Quantum Max Cut on a graph with 6 vertices and 9 edges

On 6 qubits, hᵢⱼ = (1 − SWAPᵢⱼ)/2 projects on a singlet. Bound the top eigenvalue λ of Σ hᵢⱼ over the 9 edges 1–2, 2–3, 2–6, 3–4, 3–5, 3–6, 4–5, 4–6, 5–6.

Bounds are rounded outwards (lower ones down, upper ones up). Percentages come from the printed bounds, and the share of λ that the matching achieves is rounded down.

Any state's score bounds λ from below. A maximum cut, {1,3,6} | {2,4,5}, misses 3–6, 4–5, and scores 7/2 as a product state. Singlets on the matching 1–2, 3–5, 4–6 leave 1/4 on the other edges, and score 3 + 6/4 = 4.5.

From above, a star of d edges has Σh ≤ (d+1)/2, so the positive parts of 2⟨h⟩ − 1 form a fractional matching. Its dual, yᵢ + yⱼ ≥ 1 with y = 1 on {2} and 1/2 on {3,4,5,6} (0 elsewhere), gives λ ≤ (9 + 3)/2 = 6.

Squares of Hermitian operators are nonnegative, and expand by h² = h and {hᵢⱼ, hᵢₖ} = (hᵢⱼ + hᵢₖ − hⱼₖ)/2. Images are under the 4 symmetries generated by (4 5) and (3 6).
  (3 − 2h₁₂ − (h₂₃ + h₂₆))² = 9 − 6h₁₂ − 3.5(h₂₃ + h₂₆) − (h₁₃ + h₁₆) − 0.5h₃₆, weight 53
  (10 − 3h₂₃ − 6(h₃₄ + h₃₅ + h₃₆))² = 100 − 24h₂₃ − 39(h₃₄ + h₃₅ + h₃₆) − 9(h₂₄ + h₂₅ + h₂₆) − 18(h₄₅ + h₄₆ + h₅₆), weight 4, 2 images
  (3 − 2(h₃₄ + h₃₅ + h₄₅))² = 9 − 6(h₃₄ + h₃₅ + h₄₅), weight 15, 2 images
The weighted sum is ≥ 0, with constant 53×9 + 2×4×100 + 2×15×9 = 1547. Dropping non-edges, each coefficient of −h should reach 318:
  1–2: 53×6 = 318
  2–3, 2–6: 53×3.5 + 4×24 + 4×9 = 317.5, short by 0.5 each
  3–4, 3–5, 4–6, 5–6: 4×39 + 4×18 + 15×6 = 318
  3–6: 53×0.5 + 2×4×39 = 338.5
  4–5: 2×4×18 + 2×15×6 = 324
Since h ≤ 1, λ ≤ (1547 + 1)/318 < 4.8680.

Diagonalization certifies 4.78077 ≤ λ ≤ 4.78078. Measured from the lower end, the stars are 26% off and these squares 1.8%. At level k of a hierarchy, a semidefinite program finds the best sum of squares of degree-k polynomials in Paulis or swaps:
  Pauli level 1 (8 moments): λ ≤ 6.0001, 26% off
  swap level 1 (25 moments): λ ≤ 4.78078, <0.001% off
  Pauli level 2 (25 moments): λ ≤ 4.78078, <0.001% off
  swap level 2 (31 moments, 0.1 s): λ ≤ 4.78078, <0.001% off

Total spin 3 scores 0. For each lower total spin S, the top eigenvalue, and its bound from swap level 1 with ⟨hS²⟩ = S(S+1)⟨h⟩ imposed:
  S = 2, irrep [5,1], dimension 6 − 1 = 5: x/2 ≈ 2.618, where x² − 6x + 4 = 0; bound 2.619
  S = 1, irrep [4,2], dimension 15 − 6 = 9: x/2 ≈ 4.217, where x³ − 17x² + 86x − 116 = 0; bound 4.223
  S = 0, irrep [3,3], dimension 20 − 15 = 5: x/2 ≈ 4.781, where x² − 15x + 52 = 0; bound 4.781
Only S = 0 has a bound reaching λ.

By the printed squares alone, the matching achieves 4.5/4.8680 ≥ 92.4% of λ.